Hydrogen in a hard sphere with a square-planar field

In atomic units and without spin, H = ½p² − 1/r + 0.007(x⁴ − 6x²y² + y⁴) in the continuum ball r < 4, with ψ = 0 at its wall. Enclose E, the lowest level with L_z ≡ 0 mod 4, even parity in y and even parity in z. Levels are counted within that sector.

Bounds are rounded outwards (lower ones and floors down, upper ones up). Gaps come from the printed numbers.

Split off U = 0.007(x⁴ − 6x²y² + y⁴), which is at least −1.792 in the ball. The rest separates, and local energies bound its first levels:
level | orbital (m) | at least | with U = −1.792
1 | 1s | −0.4833 | −2.2753
2 | 2s | 0.4202 | −1.3718
3 | 3d (0) | 0.6213 | −1.1707
4 | 5g (0) | 1.7299 | −0.0621
5 | 5g (4) | 1.7299 | −0.0621
6 | 3s | 1.8727 | 0.0807
7 | 4d (0) | 2.0684 | 0.2764
8 | 7i (0) | 3.1156 | 1.3236

Try f = (4 − r)Y(0, 0), where Y(ℓ, m) are normalized spherical harmonics with Condon–Shortley signs, taken real and going as cos mφ.
  (x⁴ − 6x²y² + y⁴)Y(0, 0) = r⁴[(8√35/105)Y(4, 4)], and ⟨r⁴⟩ = 640/21.
With ⟨½p²⟩ = 5/16 and ⟨1/r⟩ = 5/8, E ≤ 0.3125 − 0.625 ≤ −0.3125, and the variance is 0.1986. Temple's bound E ≥ ⟨H⟩ − variance/(ρ − ⟨H⟩) needs a floor ρ under level 2 but above ⟨H⟩, and −1.3718 is too low.

To raise it, replace U by sU − 1.792(1 − s), so that every level rises with s. A floor ρ for one level then stays valid at larger s. There, each negative root of (H − ρ)v = μ(H − ρ)²v in a basis gives a floor ρ + 1/μ for one of the levels below (Lehmann). With 100 polynomials, and each s chosen beforehand from their Ritz values:
s | floor used | new floors, from level 1 | seconds, given the matrices
0.55 | 1.3236 for level 8 | −1.2904, −0.3951, −0.1927, 0.8453, 0.9425, 1.1024, 1.2736 | 0.007
0.6 | 1.2736 for level 7 | −1.2009, −0.3072, −0.1045, 0.9258, 1.0317, 1.1968 | 0.004
0.65 | 1.1968 for level 6 | −1.1115, −0.2196, −0.0164, 1.0061, 1.1208 | 0.004
0.7 | 1.1208 for level 5 | −1.0220, −0.1321, 0.0716, 1.0861 | 0.004
1 | 1.0861 for level 4 | −0.4856, 0.3884, 0.5979 | 0.004
With ρ = 0.3884 as the floor for level 2, the single function f gives E ≥ −0.31250 − 0.1986/0.7009 ≥ −0.60. Four orthogonal functions, each normalized, do better:
function | row of H | row of H² | coefficient
(4 − r)Y(0, 0) | −0.312, 0.331, 0.151, 0 | 0.2963, 0.0345, 0.3436, 0.2138 | 50
(4 − r)(r − 2)Y(0, 0) | 0.331, 0.438, 0.228, 0.085 | 0.0345, 0.9890, 0.8991, 0.9766 | −2
r⁴(4 − r)Y(4, 4) | 0.151, 0.228, 2.113, 1.146 | 0.3436, 0.8991, 8.3104, 16.9883 | −4
r⁴(4 − r)(r − 22/7)Y(4, 4) | 0, 0.085, 1.146, 5.222 | 0.2138, 0.9766, 16.9883, 61.0050 | 1
That mixture has ⟨H⟩ ≈ −871.678/2521 ≈ −0.346, ⟨H²⟩ ≈ 690.2902/2521 ≈ 0.2738 and variance 0.154, so −0.56 ≤ E ≤ −0.34.

Lehmann's lower bound is Temple's for the best mixture. Here it and Ritz's upper bound use polynomials in r, x, y and z that vanish at the wall, and Δ ≈ 0.874 is the distance to level 2.
degree | functions | Lehmann from 0.3884 | Ritz | gap/Δ | seconds, given the matrices
1 | 1 | −0.60 | −0.31 | 0.33 | 0.003
2 | 2 | −0.58 | −0.43 | 0.17 | 0.004
3 | 4 | −0.531 | −0.477 | 0.062 | 0.007
4 | 6 | −0.4889 | −0.4828 | 0.0070 | 0.003
5 | 10 | −0.48607 | −0.48516 | 0.0010 | 0.004
7 | 20 | −0.485597 | −0.485568 | 3.3e-5 | 0.008
9 | 35 | −0.4855854 | −0.4855807 | 5.4e-6 | 0.005
11 | 56 | −0.48558476 | −0.48558443 | 3.8e-7 | 0.007
The first floor, −1.3718, is below E itself.

The best function has ⟨x⁴ − 6x²y² + y⁴⟩ ≈ −0.696 (f has 0), and its largest weights are 0.9988 on Y(0, 0), 0.0011 on Y(4, 4), 2.7e-5 on Y(2, 0), 3.0e-6 on Y(8, 8) and 2.2e-6 on Y(4, 0) (uncertified).

Scaling the applied field:
factor | steps in s | level 2's floor before | after | lower | upper
0.1 | 1 | 0.2410 | 0.4199 | −0.483288 | −0.483287
0.3 | 1 | −0.1174 | 0.4176 | −0.483466 | −0.483464
0.7 | 2 | −0.8342 | 0.4055 | −0.484374 | −0.484373
1 | 5 | −1.3718 | 0.3884 | −0.485585 | −0.485584
1.3 | 6 | −1.9094 | 0.3623 | −0.487328 | −0.487327